A stack of six layers of electrons and holes

Fermions with the Coulomb interaction fill parallel planes, each with density 1/(πr_s²) and a neutralizing background in that plane, with no tunnelling. In Hartree units, we bound the ground-state energy per particle, ε, for d = 6, 15 and 40.

Layer | Height z | Charge | r_s | Flavours | Principal masses
1 | 0 | −1 | 30 | 1 | 1
2 | d | 1 | 15 | 2 | 1, 2
3 | 3d | 1 | 15 | 6 | 1
4 | 5d | 1 | 30 | 2 | 5, 20
5 | 7d | −1 | 30 | 4 | 1
6 | 8d | −1 | 15 | 2 | 5

Bounds on ε are rounded outwards (lower ones down, upper ones up). Gaps and the trial's gain come from the printed numbers.

A layer with ν flavours has kinetic energy at least t = 1/(ν m r_s²), and its Fermi sea has the exchange energy −8/(3π√ν r_s), with m the masses' geometric mean and exchange reduced by the ellipse. From above, each layer is independently a sea, a polarized sea or a crystal (a polarized determinant of Gaussians on a triangular lattice). Let x be its share of the particles.

Layer | Share x | t | Exchange | Best state | Kinetic | Potential
1 | 1/15 | 0.00111 | −0.0283 | crystal | 0.00308 | −0.03426
2 | 4/15 | 0.00157 | −0.0397 | crystal | 0.00789 | −0.06753
3 | 4/15 | 0.000741 | −0.0231 | crystal | 0.00890 | −0.06627
4 | 1/15 | 0.0000556 | −0.0194 | crystal | 0.00100 | −0.03592
5 | 1/15 | 0.000278 | −0.0141 | crystal | 0.00308 | −0.03426
6 | 4/15 | 0.000444 | −0.0400 | crystal | 0.00339 | −0.07004
So Σxt = 0.00083 and ε ≤ −0.0554.

From below (Onsager, Lieb–Narnhofer), smear each charge of layer i, and its background, over a ball of radius Rᵢ, and let zᵢⱼ be the layers' distances. By Newton's theorem that can only lower repulsion, and leaves attraction alone if Rᵢ + Rⱼ ≤ zᵢⱼ. The smeared energy is positive, once the self-energies 3x/(5R) are added. A sheet's potential is −2πn|z|, so unsmearing the backgrounds costs xᵢ⟨|zᵢⱼ + h − h′| − zᵢⱼ⟩/r_s,j² for each ordered pair of layers, h and h′ being heights in their balls. Within a layer that's 18xR/(35r_s²). For hollow shells 3/5 and 18/35 become 1/2 and 2/3.

d = 6 | 1 | 2 | 3 | 4 | 5 | 6
R | 2 | 4 | 14.5 | 5.6 | 6.4 | 12.4
R/r_s | 0.067 | 0.27 | 0.97 | 0.19 | 0.21 | 0.83
self-energy | 0.02000 | 0.04000 | 0.01103 | 0.00714 | 0.00625 | 0.01290
own background | 0.00008 | 0.00244 | 0.00884 | 0.00021 | 0.00024 | 0.00756
Opposite charges about touch for 1–2 (2 + 4 ≤ 6), 4–5 (5.6 + 6.4 ≤ 12) and 4–6 (5.6 + 12.4 ≤ 18). The overlap 5–6 (6.4 + 12.4 > 6) costs 0.00066, 2–3 (4 + 14.5 > 12) costs 0.00021 and 3–4 (14.5 + 5.6 > 12) costs 0.00008. So ε ≥ 0.00083 − 0.09732 − 0.01937 − 0.00095, which certifies −0.1169.

d = 15 | 1 | 2 | 3 | 4 | 5 | 6
R | 5.6 | 9.4 | 16.2 | 15.9 | 14.1 | 15.7
R/r_s | 0.19 | 0.63 | 1.1 | 0.53 | 0.47 | 1.0
self-energy | 0.00714 | 0.01702 | 0.00988 | 0.00252 | 0.00284 | 0.01019
own background | 0.00021 | 0.00573 | 0.00987 | 0.00061 | 0.00054 | 0.00957
Opposite charges about touch for 1–2 (5.6 + 9.4 ≤ 15) and 4–5 (15.9 + 14.1 ≤ 30). The overlap 5–6 (14.1 + 15.7 > 15) costs 0.00022. The remaining overlap 3–4 costs less than 0.00001. So ε ≥ 0.00083 − 0.04959 − 0.02653 − 0.00023, which certifies −0.0756.

d = 40 | 1 | 2 | 3 | 4 | 5 | 6
R | 24.2 | 15.8 | 16.2 | 32.4 | 31.8 | 16.2
R/r_s | 0.81 | 1.1 | 1.1 | 1.1 | 1.1 | 1.1
self-energy | 0.00165 | 0.01013 | 0.00988 | 0.00123 | 0.00126 | 0.00988
own background | 0.00092 | 0.00963 | 0.00987 | 0.00123 | 0.00121 | 0.00987
Opposite charges about touch for 1–2 (24.2 + 15.8 ≤ 40). The overlap 5–6 costs less than 0.00001. So ε ≥ 0.00083 − 0.03403 − 0.03273 − 0.00001, which certifies −0.0660.

ε ≥ | d = 6 | d = 15 | d = 40
equal shells | −0.1734 (R = 3) | −0.0848 (R = 7.5) | −0.0702 (R = 14.1)
unequal shells | −0.1069 | −0.0744 | −0.0685
unequal balls | −0.1169 | −0.0756 | −0.0660
best gap/0.0562, the trial's gain over Σxt | 92% | 34% | 19%